A one-dimensional mixture of three Bose gases with contact repulsion

Spinless particles fill an infinite line, with ħ = 1, total density 1 and pair potentials λc δ(x − x′). We bound the ground-state energy per particle, E, at λ = 0.05, 0.1, 1 and 2.

Species | Density | Mass | c with A | c with B | c with C
A (boson) | 0.1 | 1 | 2 | 4 | 0
B (boson) | 0.5 | 1 | 4 | 2 | 1
C (boson) | 0.4 | 1 | 0 | 1 | 5

Bounds on E and e(γ) are rounded outwards (lower ones down, upper ones up). Gaps come from the printed numbers.

A Lieb–Liniger gas of density n, inverse mass μ and coupling g has the energy density μn³e(γ)/2, with γ = g/(μn). Here e rises from γ at weak coupling to π²/3, and is enclosed from its integral equation, at the unrounded γ. The lowest state of any symmetry is bosonic, so this is a lower bound for any set of species that share μ and g. Split H into such pieces, where the μ's of those that hold a species add to at most its 1/mass, and the g's of those that hold a pair to at most its λc. The pieces' energies add to a lower bound.

λ | Piece | n | μ | g | γ | e(γ) ≥ | Energy
0.05 | AB | 0.6 | 0.64 | 0.05 | 0.130 | 0.1113 | 0.00769
0.05 | BC | 0.9 | 0.355 | 0.05 | 0.156 | 0.1318 | 0.01705
0.05 | A | 0.1 | 0.36 | 0.05 | 1.39 | 0.8161 | 0.00015
0.05 | C | 0.4 | 0.645 | 0.2 | 0.775 | 0.5238 | 0.01081
So E ≥ 0.0357. Unused coupling: AB 0.15.
0.1 | AB | 0.6 | 0.64 | 0.1 | 0.260 | 0.2083 | 0.01440
0.1 | BC | 0.9 | 0.356 | 0.1 | 0.312 | 0.2443 | 0.03170
0.1 | A | 0.1 | 0.36 | 0.1 | 2.78 | 1.292 | 0.00023
0.1 | C | 0.4 | 0.644 | 0.4 | 1.55 | 0.8836 | 0.01821
So E ≥ 0.0645. Unused coupling: AB 0.3.
1 | AB | 0.6 | 0.49 | 1 | 3.40 | 1.452 | 0.0768
1 | BC | 0.9 | 0.51 | 1 | 2.18 | 1.110 | 0.2063
1 | A | 0.1 | 0.51 | 1 | 19.6 | 2.714 | 0.0007
1 | C | 0.4 | 0.49 | 4 | 20.4 | 2.733 | 0.0429
So E ≥ 0.326. Unused coupling: AB 3.
2 | AB | 0.6 | 0.37 | 2 | 9.01 | 2.235 | 0.0893
2 | BC | 0.9 | 0.63 | 2 | 3.53 | 1.481 | 0.3401
2 | A | 0.1 | 0.63 | 2 | 31.7 | 2.913 | 0.0009
2 | C | 0.4 | 0.37 | 8 | 54.1 | 3.059 | 0.0362
So E ≥ 0.466. Unused coupling: AB 6.

From above, a group of species shares one Lieb–Liniger wavefunction, with μ averaged over its particles and g over its pairs. Groups that overlap are independent, and add the mean field λc n n′ for each two of their species. Separate domains divide the line; n is then the density inside one, and its energy is weighted by its share.

λ | Group | Domain (share) | n | μ | g | γ | e(γ) ≤ | Energy
0.05 | AB | 1 (1) | 0.6 | 1 | 23/180 | 0.213 | 0.17419 | 0.018813
0.05 | C | 1 (1) | 0.4 | 1 | 0.25 | 0.625 | 0.44031 | 0.014090
Mean field adds 0.010000, so E ≤ 0.0430.
0.1 | AB | 1 (1) | 0.6 | 1 | 23/90 | 0.426 | 0.3197 | 0.03453
0.1 | C | 1 (1) | 0.4 | 1 | 0.5 | 1.25 | 0.7559 | 0.02419
Mean field adds 0.02000, so E ≤ 0.0788.
1 | AB | 1 (1) | 0.6 | 1 | 23/9 | 4.26 | 1.637 | 0.1768
1 | C | 1 (1) | 0.4 | 1 | 5 | 12.5 | 2.462 | 0.0788
Mean field adds 0.2000, so E ≤ 0.456.
2 | A | 1 (0.5) | 0.2 | 1 | 4 | 20.0 | 2.725 | 0.0055
2 | C | 1 (0.5) | 0.8 | 1 | 10 | 12.5 | 2.462 | 0.3151
2 | B | 2 (0.5) | 1 | 1 | 4 | 4.00 | 1.585 | 0.3963
So E ≤ 0.717.

Method | λ = 0.05 | λ = 0.1 | λ = 1 | λ = 2
E ≥, pieces of one species (0.02 s per λ) | 0.0246 | 0.0436 | 0.179 | 0.225
E ≥, pieces of up to two species (0.05 s) | 0.0357 | 0.0645 | 0.326 | 0.466
E ≥, pieces of up to three species (0.04 s) | 0.0357 | 0.0645 | 0.326 | 0.466
E ≤, all independent | 0.0447 | 0.0837 | 0.580 | 1.026
E ≤, one group | 0.0461 | 0.0868 | 0.546 | 0.817
E ≤, all apart | 0.0632 | 0.1167 | 0.648 | 0.919
E ≤, best grouping | 0.0430 | 0.0788 | 0.456 | 0.717
best gap/upper bound | 17% | 18% | 29% | 35%